A spin-6 Bose gas with collision energies 7, 2, 5, 0, 0, 6, 3: bounds for all particle numbers

N bosons of spin f = 6 share one spatial mode, so each has 13 states. With n_F the number of pairs of total spin F = 0, 2, 4, 6, 8, 10, 12,
H = 7 n₀ + 2 n₂ + 5 n₄ + 6 n₁₀ + 3 n₁₂.
Bound the ground-state energy E_N for every N, and the energy per pair e = lim 2E_N/N².

Bounds are rounded outwards (lower ones down, upper ones up), and the certificate's constant and x_F terms down. Gaps and percentages come from the printed numbers, and pair fractions are rounded to sum to 1.

The energy per pair is linear in the fractions x_F of pairs with each F, and any condensate bounds it from above. In one Zeeman state the x_F are squared Clebsch–Gordan coefficients, and the energies are about 3 for |6⟩, 4.435 for |5⟩, 2.740 for |4⟩, 2.278 for |3⟩, 3.073 for |2⟩, 2.834 for |1⟩ and 3.186 for |0⟩. The lowest has x = (0, 0, 0, 84/323, 24/133, 1485/7429, 1100/3059). Among all superpositions of two Zeeman states, the following have the two lowest interior minima. The state √p |6⟩ + √(1 − p) |−3⟩ has at most 3 p² + 2.2782 (1 − p)² + 2.1836 p(1 − p), which is at most 1.824 at p = 0.383. The state √p |6⟩ + √(1 − p) |−2⟩ has at most 3 p² + 3.0734 (1 − p)² + 1.3652 p(1 − p), which is at most 1.860 at p = 0.508. Varying all 13 amplitudes gives e ≤ 1.787, with x ≈ (<10⁻³, 0.001, 0.104, 0.336, 0.197, 0.060, 0.302).

For k = 1, …, 12, the rank-k multipole's square, N + 2 Σ R_k(F) n_F with the 6j symbol R_k(F) = 13{6 6 F; 6 6 k}, isn't negative. So G_k = Σ R_k(F) x_F ≥ −1/(N − 1), which tends to 0. Minimizing over the x_F under such conditions bounds e from below. Start from e ≥ 0 at x₆ = 1, and each time impose the violated one that gains most. Only the closest runners-up are named, and bounds come from the unrounded minima.
1. G₅ = (−5236 x₀ − 578 x₂ + 2320 x₄ − 903 x₆ − 930 x₈ + 1749 x₁₀ + 484 x₁₂)/5236 is −0.172 there. Imposing G₅ ≥ 0 gives e ≥ 1.400, at x₄ ≈ 0.280 and x₆ ≈ 0.720. In its place, G₁ (which was −0.50) would give 0.428, G₂ (which was −0.14) would give 0.294 and G₄ (which was −0.27) would give no gain.
2. G₁ = (−42 x₀ − 39 x₂ − 32 x₄ − 21 x₆ − 6 x₈ + 13 x₁₀ + 36 x₁₂)/42 is −0.573 there. Imposing G₁ ≥ 0 gives e ≥ 1.638, at x₄ = 3/17, x₈ = 4/7 and x₁₂ = 30/119. In its place, G₇ (which was −0.073) would give 1.420, G₄ (which was −0.30) would give 1.420 and G₈ (which was −0.14) would give 1.409.
3. G₆ = (14212 x₀ − 1938 x₂ − 3800 x₄ + 5253 x₆ − 4710 x₈ + 5797 x₁₀ + 484 x₁₂)/14212 is −0.228 there. Imposing G₆ ≥ 0 gives e ≥ 1.692, at x₄ ≈ 0.139, x₆ ≈ 0.287, x₈ ≈ 0.242 and x₁₂ ≈ 0.332. In its place, G₂ (which was −0.052) would give 1.656.
4. G₇ = (−106590 x₀ + 36822 x₂ − 6935 x₄ − 8145 x₆ + 8145 x₈ + 29425 x₁₀ + 1089 x₁₂)/106590 is −0.0091 there. Imposing G₇ ≥ 0 gives e ≥ 1.718, at x₄ ≈ 0.130, x₆ ≈ 0.275, x₈ ≈ 0.261, x₁₀ ≈ 0.023 and x₁₂ ≈ 0.311.
All 12 now hold. As Σ x_F = 1,
7 x₀ + 2 x₂ + 5 x₄ + 6 x₁₀ + 3 x₁₂ ≥ 1.7184 + 9.076 G₅ + 0.4509 G₁ + 0.7864 G₆ + 2.86 G₇ + 16.8821 x₀ + 0.8214 x₂,
so for every N, 1.7184 N(N − 1) − 13.1733 N ≤ 2E_N ≤ 1.787 N(N − 1). This certificate is rounded.

Unrounded, the best condensate has, for k ≤ 8, G₁ ≈ 0.00013, G₂ ≈ 0.067, G₃ ≈ 0.29, G₄ ≈ 0.0022, G₅ ≈ 0.00083, G₆ ≈ 0.066, G₇ ≈ 0.0026, G₈ ≈ 0.0065. With its energy rounded up to 1.787, the excess of 0.0686 over 1.7184 comes from the certificate's terms (multiplier times value in the unrounded state), led by 0.7864·0.0656 for G₆ (75%), 9.076·0.000826 for G₅ (11%) and 2.86·0.00256 for G₇ (11%).

Any q of the bosons have at least the q-particle ground energy, so that energy per pair also bounds e. It can be taken for the plain H, or after subtracting the best multiples of the G_k.
q | levels | e ≥, plain | e ≥, with G_k | gap | time
2 | 7 | 0.000 | 1.718 | 6.3% | 2 ms
3 | 25 | 0.000 | 1.718 | 6.3% | 0.1 s
4 | 86 | 0.510 | 1.718 | 6.3% | 0.6 s
6 | 676 | 1.066 | 1.728 | 5.3% | 3 s
Gaps are shares of 263/91 − 1.787, the gain over the mean pair energy. So 1.728 ≤ e ≤ 1.787, with the lower bound from the row q = 6, whose own certificate isn't printed. With the energy capped at that upper bound, the linear program proves that the optimal condensate has x₀ ≤ 0.005 and a spin per boson, √(42 G₁), of at most 2.53.

At finite N, the bounds on E_N are:
N | ≥ (same certificate) | ≥ (linear program at this N) | ≤ (diagonalization) | ≤ (condensate)
4 | −16.1 | 0.0 | 3.1 | 10.8
5 | −15.8 | 1.8 | 10.5 | 17.9
6 | −13.8 | 4.8 | 16.1 | 26.9
8 | −4.6 | 13.6 | 37.1 | 50.1
9 | 2.5 | 19.9 | 48.1 | 64.4